Beyond T2 with three-electron density matrices: singlet H₂PB, (6e, 6o)

The model geometry, chosen for the singlet, is Cs, with these bond lengths in Å: B–P 1.95; each P–H 1.44. Angles: H1–P–H2 93°, H1–P–B 84°. H is the Coulomb Hamiltonian of 6 electrons in the 6 natural orbitals of a ¹A′ CASSCF/cc-pVDZ solution, with 8 inner orbitals (6 a′, 2 a″) kept full. This finite model is defined by its integrals in double precision, and its lower bounds say nothing about the continuum.

Orbitals (Cs labels; main atomic weights):
1 (a′): mixed; P 3p 48%, P 3s 25%
2 (a′): σ(B–P); P 3p 65%, B 2p 17%
3 (a′): on B; B 2s 71%, B 2p 27%
4 (a″), 5 (a′): B 2p
6 (a′): σ*(B–P); P 3p 40%, B 2p 29%, non-valence 15%

The determinant Φ with occupations |222000⟩ lies at −366.4554 hartree. E is H's lowest singlet eigenvalue, in millihartree (mEh) from there, and −E will be called the correlation energy. How much of the gap that the two-electron conditions leave do the four three-electron conditions close, and which of them matter?

Energy bounds are rounded outwards (lower ones down, upper ones up). The gaps and percentages that follow come from the printed numbers.

⟨H⟩ is linear in the one- and two-electron density matrices (the moments), so its minimum under conditions that every state obeys is a lower bound, here certified in interval arithmetic. The minimizing moments are called the optimum. With annihilators a, occupations n = a†a and their total N, ⟨B†B⟩ ≥ 0 for any linear combination B of monomials aa (D), a†a† (Q) or a†a (G). For aaa (T1) or a†aa (T2), the three-electron terms cancel in ⟨B†B + BB†⟩ ≥ 0. The moments are spin-invariant, and obey the sum rules ⟨X(N − 6)⟩ = ⟨XS_z⟩ = 0 for X = 1 or a†a.

Full CI (100 ¹A′ functions) gives a state Ψ with the leading weights |222000⟩ 0.913, |220200⟩ 0.036, |220020⟩ 0.031, |202002⟩ 0.0083, |112011⟩ 0.0026, |202011⟩ 0.0021. Ψ proves E ≤ −55.6278 and is numerically exact, so a lower bound's gap to that is its own slack. With two-electron moments alone:
conditions | E ≥ | gap | gap over −E | seconds
DQG | −59.93 | 4.3022 | 7.7% | 0.08
DQG+T1 | −56.943 | 1.3152 | 2.4% | 0.1
DQG+T1+T2 | −55.6730 | 0.0452 | 0.081% | 0.7

T1 and T2 each ask only that a sum of two squares be positive. With three-electron moments as further unknowns, each square can be held positive alone: ⟨B†B⟩ ≥ 0 for B of type aaa (D3) and a†a†a† (Q3), which add up to T1, and a†aa (E3) and a†a†a (F3), which add up to T2. The sum rules, now also with X = a†a†aa, tie the 20 electron triples to the 15 pairs. The unknowns grow from 237 to 1,707, and the new conditions are matrices of these sizes, by spatial symmetry.
operators | a′ | a″
D3, Q3, spin 1/2 | 45 | 25
D3, Q3, spin 3/2 | 10 | 10
E3, F3, spin 1/2 | 140 | 76
E3, F3, spin 3/2 | 55 | 35

Each line below adds some of them to DQG+T1+T2. An eigenvalue is the least value of a condition's mean square over B with coefficients of norm 1, and the last column has those below −10⁻⁵ of the conditions left out, at the optimum found. That optimum is uncertified. Its three-electron moments do not enter ⟨H⟩ and need not be unique, so one violated inequality can sometimes be mended at no cost, even where the whole condition cannot.
added | E ≥ | gap over −E | share of the DQG+T1+T2 gap closed | seconds | eigenvalues
D3 and Q3 | −55.6723 | 0.080% | 1.5% | 4.7 | E3 −0.00083, F3 −0.0010
E3 | −55.6395 | 0.021% | 74% | 6.2 | Q3 −0.00008, F3 −0.00018
F3 | −55.6404 | 0.023% | 72% | 5.9 | D3 −0.00009, E3 −0.00022
E3 and F3 | −55.6286 | 0.0014% | 98% | 7.4 | –
all four | −55.6283 | 0.00090% | 99% | 7.7 | –

With D3 and Q3, the optimum violates F3, for example on orbitals 1 [mixed], 2 [σ(B–P)], 3 [on B], 5 [B 2p] and 6 [σ*(B–P)]. Take B₁ = a†₃↑a†₆↑a₃↓ and B₂ = a†₁↑a†₂↑a₅↓.
rounded mean of | Ψ | optimum
B₁†B₁ = (1−n₃↑)n₃↓(1−n₆↑) = n₃↓ − n₃↑n₃↓ − n₃↓n₆↑ + n₃↑n₃↓n₆↑ | 0.00023 | 0.00021
B₂†B₂ = (1−n₁↑)(1−n₂↑)n₅↓ | 0.00003 | 0.00002
B₁†B₂ = a†₃↓a₆↑a₃↑a†₁↑a†₂↑a₅↓ = −a†₁↑a†₂↑a†₃↓a₆↑a₅↓a₃↑ | 0.00000 | −0.00017
In the last column the cross term's size exceeds the Cauchy–Schwarz limit √(0.00021×0.00002) = 0.00006. For B = B₁ + B₂, ⟨B†B⟩ = 0.00021 + 0.00002 − 2×0.00017 = −0.00011, against 0.00026 in Ψ. T2 lets this pass, because the optimum's ⟨BB†⟩ is about 0.95, which makes up for it. Imposing this 2×2 block alone gains next to nothing.

The optima can be compared with Ψ. In this selection, n with no arrow counts both spins.
rounded mean of | Ψ | all four | DQG+T1+T2 | DQG
n₁ | 1.992 | 1.992 | 1.991 | 1.986
n₂ | 1.971 | 1.971 | 1.971 | 1.964
n₃ | 1.860 | 1.860 | 1.859 | 1.846
n₄ | 0.073 | 0.073 | 0.074 | 0.088
n₅ | 0.072 | 0.072 | 0.072 | 0.081
n₆ | 0.032 | 0.032 | 0.033 | 0.036
a†₄↑a†₄↓a₃↓a₃↑ | −0.184 | −0.184 | −0.184 | −0.197
a†₅↑a†₅↓a₃↓a₃↑ | −0.170 | −0.170 | −0.170 | −0.180
a†₆↑a†₆↓a₂↓a₂↑ | −0.094 | −0.094 | −0.094 | −0.100

So −55.6283 ≤ E ≤ −55.6278. The three-electron conditions close the gap to 0.0005 mEh, for 11 times the run time.